Ground state of 14 particles with the Yukawa repulsion exp(−2r)/r in a 3D quartic trap

14 identical classical particles move in 3 dimensions, each with the energy U = ρ⁴/4 at distance ρ from the centre. Each of the 91 pairs adds v = exp(−2r)/r, with r the straight-line distance. Enclose the lowest energy E₀ over all configurations.

Bounds are rounded outwards (lower ones down, upper ones up). Gaps come from the printed bounds, and shares of the gap are rounded so that they add up.

The tangent in r² at r = 1.45 gives v ≥ 0.11194 − 0.035195r² (rounded outwards). As Σ_pairs r² ≤ 14 Σρ², each particle is left with U − 0.49273ρ² ≥ −0.24279, and E₀ ≥ 6.78.

The best of 600 numerical descents (point group D6d), with its particles grouped by ρ, and with distances and energies from the unrounded positions:
particles | ρ | nearest r | ΣU | Σv within
14 | 1.04 to 1.06 | 0.95 to 1.1 | 4.385 | 5.320
The total, verified and rounded up, gives E₀ ≤ 9.705.

Let K(x, x′) = Σ_m K_m(ρ, ρ′) P_m(cos γ), with Legendre polynomials of the angle γ at the centre. If each K_m is a positive semidefinite form in a few functions of ρ, then Σ_ij K, with i = j included, is a sum of squares. Subtracting it and sharing the one-body terms among the pairs gives E₀ ≥ 91 min [v − 2K(x, x′) + W(x) + W(x′)] with W = [U − K(x, x)]/13. With functions adapted to the trial configuration above, a semidefinite program picks K at sampled positions, and the minimum is then bounded rigorously on small cells, and far out by the growth of U. Its dual, the relaxed optimum, is a pair distribution that no configuration need have. The table gives its (uncertified) particle count and mean ρ. Gaps are relative to 14a|v′(a)| = 6.42, with a = 0.948 the median nearest distance.
functions for m = 0, 1, … | relaxed optimum | lower bound | gap | seconds
2 1 1 | 14 at 1 | 7.99 | 27% | 4.7
3 2 1 1 1 | 14 at 1.02 | 9.398 | 4.8% | 7.9
4 2 2 2 1 1 | 14 at 1.06 | 9.647 | 0.90% | 7.9
5 3 3 2 2 2 1 1 | 14 at 1.06 | 9.647 | 0.90% | 8.8
6 4 3 3 3 2 2 1 1 1 1 | 14 at 1.06 | 9.658 | 0.73% | 11

A harmonic costs nothing on a thin shell where its own sum vanishes. On the trial's largest row, the unrounded angles give Σ_ij P_m(cos γ) = 0, 0.12, 0, 0.21, 0, 35.38, 43.98, 0.11, 1.56, 1.93 for m = 1 to 10. Of the best kernel's gap of 0.047 (with shares from unrounded values), 29% is the trial's Σ_ij K, led by m = 2 (16%) and m = 4 (9%). Passing from sampled positions to whole cells loses 4%, and the rest is pairs above the minimum.

In all, 9.658 ≤ E₀ ≤ 9.705, a gap of 0.73% against the tangent's 46%.